Overlapping pair projectors on a graph of eight sites and eight bonds

Each site has d states, and Pᵢⱼ projects two sites on the pair state (i,j) = Σₖ|kk⟩/√d. Enclose the lowest eigenvalue E₀ of
  (a) H = −P₁₂ − P₁₃ − P₂₄ − P₃₅ − 4P₄₆ − 4P₅₆ − P₆₇ − 4P₇₈, with d = 3
  (b) H = −3P₁₂ − 3P₁₃ − 3P₂₄ − 3P₃₅ − P₄₆ − P₅₆ − P₆₇ − 2P₇₈, with d = 3
  (c) H = −4P₁₂ − 4P₁₃ − 2P₂₄ − 2P₃₅ − P₄₆ − P₅₆ − 2P₆₇ − 2P₇₈, with d = 4

Bounds, including intermediate ones, are rounded outwards (lower ones down, upper ones up). Percentages come from the rounded numbers as printed.

(a) Giving each term its own lowest eigenvalue, E₀ ≥ −17. Two projectors that share a site obey PP′P = P/d², so their ranges overlap by 1/d. Divide each bond's coupling into weights w for its two ends. Around one site, Σ wP is then at most the top eigenvalue of the Gram matrix with diagonal w and other entries √(ww′)/d. That matrix is diagonal plus rank one, so a number λ, no less than any w, is at least that eigenvalue if Σ w/(dλ − (d − 1)w) ≤ 1. Split −H into the left sides of
  P₁₂ + P₂₄ ≤ 4/3, as 1/2 + 1/2 = 1
  P₁₃ + P₃₅ ≤ 4/3, as 1/2 + 1/2 = 1
  4P₄₆ + 4P₅₆ ≤ 16/3, as 4/8 + 4/8 = 1
  P₆₇ + 4P₇₈ ≤ 4.15, as 1/10.45 + 4/4.45 ≤ 0.9946
So E₀ ≥ −12.15.

For an upper bound, take 2a + b + c with a = (1,2)(3,5)(4,6)(7,8), b = (1,2)(3,4)(5,6)(7,8), c = (1,3)(2,4)(5,6)(7,8). Two such products, drawn together, form loops, and overlap by d^(loops − pairs). Pᵢⱼ multiplies that by 1 if i and j are an odd number of steps apart on a loop, by 1/d if an even number, and by 1/d² if on different loops. So
  ⟨a|H|a⟩ = −(10 + 7/9) = −97/9
  ⟨a|b⟩ = 1/3, ⟨a|H|b⟩ = −(1/3)(14 + 3/9) = −43/9
  ⟨a|c⟩ = 1/9, ⟨a|H|c⟩ = −(1/9)(16 + 1/9) = −145/81
  ⟨b|H|b⟩ = −(9 + 8/9) = −89/9
  ⟨b|c⟩ = 1/3, ⟨b|H|c⟩ = −(1/3)(11 + 6/9) = −35/9
  ⟨c|H|c⟩ = −(10 + 7/9) = −97/9
and ⟨H⟩ = [4·(−97/9) + 4·(−43/9) + 4·(−145/81) − 89/9 + 2·(−35/9) − 97/9]/[4 + 4·(1/3) + 4·(1/9) + 1 + 2·(1/3) + 1] = −1981/171 ≤ −11.5847.

Hence −12.15 ≤ E₀ ≤ −11.5847, a gap of 5.8% of the trial energy's depth below the spectrum's mean (at −17/9). Numerically (uncertified) E₀ ≈ −11.7826, so the lower bound has 65% of the slack.

(b) Term by term, E₀ ≥ −17. Split −H into the left sides of
  3P₁₂ + 3P₂₄ ≤ 4, as 3/6 + 3/6 = 1
  3P₁₃ + 3P₃₅ ≤ 4, as 3/6 + 3/6 = 1
  P₄₆ + P₅₆ ≤ 4/3, as 1/2 + 1/2 = 1
  P₆₇ + 2P₇₈ ≤ 2.19, as 1/4.57 + 2/2.57 ≤ 0.9971
So E₀ ≥ −3457/300 ≥ −11.5234.

For an upper bound, take 2a + 2b + c with a = (1,2)(3,5)(4,6)(7,8), b = (1,3)(2,4)(5,6)(7,8), c = (1,6)(2,4)(3,5)(7,8). So
  ⟨a|H|a⟩ = −(9 + 8/9) = −89/9
  ⟨a|b⟩ = 1/9, ⟨a|H|b⟩ = −(1/9)(16 + 1/9) = −145/81
  ⟨a|c⟩ = 1/3, ⟨a|H|c⟩ = −(1/3)(12 + 5/9) = −113/27
  ⟨b|H|b⟩ = −(9 + 8/9) = −89/9
  ⟨b|c⟩ = 1/3, ⟨b|H|c⟩ = −(1/3)(12 + 5/9) = −113/27
  ⟨c|H|c⟩ = −(8 + 9/9) = −9
and ⟨H⟩ = [4·(−89/9) + 8·(−145/81) + 4·(−113/27) + 4·(−89/9) + 4·(−113/27) − 9]/[4 + 8·(1/9) + 4·(1/3) + 4 + 4·(1/3) + 1] ≤ −10.8249.

Hence −11.5234 ≤ E₀ ≤ −10.8249, a gap of 7.8% of the trial energy's depth below the spectrum's mean (at −17/9). Numerically E₀ ≈ −11.0065, so the lower bound has 74% of the slack.

(c) Term by term, E₀ ≥ −18. Split −H into the left sides of
  2P₁₂ + 2P₁₃ ≤ 2.5, as 2/4 + 2/4 = 1
  2P₁₂ + 2P₂₄ ≤ 2.5, as 2/4 + 2/4 = 1
  2P₁₃ + 2P₃₅ ≤ 2.5, as 2/4 + 2/4 = 1
  P₄₆ + P₅₆ + (1/2)P₆₇ ≤ 1.33, as 1/2.32 + 1/2.32 + 0.5/3.82 ≤ 0.9930
  (3/2)P₆₇ + 2P₇₈ ≤ 2.25, as 1.5/4.5 + 2/3 = 1
So E₀ ≥ −11.08.

For an upper bound, take 3a + 2b + c with a = (1,2)(3,5)(4,6)(7,8), b = (1,3)(2,4)(5,6)(7,8), c = (1,3)(2,5)(4,6)(7,8). So
  ⟨a|H|a⟩ = −(9 + 9/16) = −153/16
  ⟨a|b⟩ = 1/16, ⟨a|H|b⟩ = −(1/16)(16 + 2/16) = −129/128
  ⟨a|c⟩ = 1/4, ⟨a|H|c⟩ = −(1/4)(13 + 5/16) = −213/64
  ⟨b|H|b⟩ = −(9 + 9/16) = −153/16
  ⟨b|c⟩ = 1/4, ⟨b|H|c⟩ = −(1/4)(10 + 8/16) = −21/8
  ⟨c|H|c⟩ = −(7 + 11/16) = −123/16
and ⟨H⟩ = [9·(−153/16) + 12·(−129/128) + 6·(−213/64) + 4·(−153/16) + 4·(−21/8) − 123/16]/[9 + 12·(1/16) + 6·(1/4) + 4 + 4·(1/4) + 1] = −931/92 ≤ −10.1195.

Hence −11.08 ≤ E₀ ≤ −10.1195, a gap of 11% of the trial energy's depth below the spectrum's mean (at −9/8).